A particle in a convex pentagon

The vertices are A(0, 0), B(4, 0), C(9, 4), D(2, 5) and E(0, 3). Bound the lowest eigenvalue λ of the continuum −∇² with hard walls.

Bounds are rounded outwards (lower ones down, upper ones up), and mean energies are rounded up. Gaps and errors come from the printed bounds.

Each side has a linear function d that vanishes on it, and a point's distance from it is d/|∇d|.

side | function | length | value at (3, 2) | length/distance
AB | d₁ = y | 4 | 2 | 2
BC | d₂ = 5y + 16 − 4x | √41 | 14 | 41/14
CD | d₃ = 37 − x − 7y | 5√2 | 20 | 5/2
DE | d₄ = x + 3 − y | 2√2 | 4 | 1
EA | d₅ = x | 3 | 3 | 1

The area is S = 29.5, the perimeter P = 23.3026, and the last column adds up to Q = 9.4286. As 8d₁ + d₃ + d₄ = 40, the inradius is R ≤ 40/(8 + 5√2 + √2) ≤ 2.427. With j = 2.4048255… the first zero of J₀, the classical inequalities for convex regions give:

name | inequality | bound
Hersch | λ ≥ (π/2R)² | 0.4188
Makai | λ ≥ (πP/4S)² | 0.3848
Faber–Krahn | λ ≥ πj²/S | 0.6158
Pólya–Szegő | λ ≤ j²Q/2S | 0.9242
Pólya | λ ≤ (πP/2S)² | 1.540

Next, |∇ψ|² = (1/13)(2∂xψ + 3∂yψ)² + (1/13)(3∂xψ − 2∂yψ)². The longest chords in these directions are (37/23)×(2, 3) (between A and (74/23, 111/23)) and (3/2)×(3, −2) (between D and (13/2, 2)). On a chord t×v, the squared derivative along v costs at least π²/t², so λ ≥ π²(529/17797 + 4/117) ≥ 0.6307.

Barta's bound is the infimum of −∇²φ/φ for a positive φ. With φ = d₁^0.4 d₂^0.7 d₃ d₅ that ratio is

0.24/d₁² + 8.61/d₂² − 2.8/(d₁d₂) + 5.6/(d₁d₃) + 43.4/(d₂d₃) + 5.6/(d₂d₅) + 2/(d₃d₅).

Exact Bernstein coefficients on 14 triangles show it to be at least 0.439. At (2.4, 2.5), where d = (2.5, 18.9, 17.1, 2.9, 2.4), it is 0.4407. This bound is below Faber–Krahn's.

Crouzeix–Raviart elements prove λ₂ ≥ 1.48, so Temple's bound is mean − variance/(1.48 − mean). The trial states are d₁d₂d₃d₄d₅ times a polynomial. The mean energy and variance below belong to the polynomial that is best for Temple, and Rayleigh's upper bound has its own.

degree | terms | mean | variance | Temple | Rayleigh | gap/Rayleigh | time
0 | 1 | 1.005 | 0.849 | no bound | 1.005 | – | 5 ms
1 | 3 | 0.7817 | 0.16642 | 0.5433 | 0.7696 | 29% | 5 ms
2 | 6 | 0.7826 | 0.1598 | 0.5534 | 0.7566 | 27% | 7 ms
4 | 15 | 0.89608 | 0.14562 | 0.6466 | 0.7451 | 13% | 10 ms
6 | 28 | 0.8987 | 0.13004 | 0.6749 | 0.7434 | 9.2% | 20 ms
8 | 45 | 0.88687 | 0.11802 | 0.6878 | 0.74276 | 7.4% | 30 ms

Lehmann–Goerisch with 631 quintic finite-element functions gives 0.7423108 ≤ λ ≤ 0.7423121. Measured from the latter, Temple's error at degree 8 is about 120 times Rayleigh's. At B, with 141.3°, ψ grows as r^1.27, but these polynomials as r².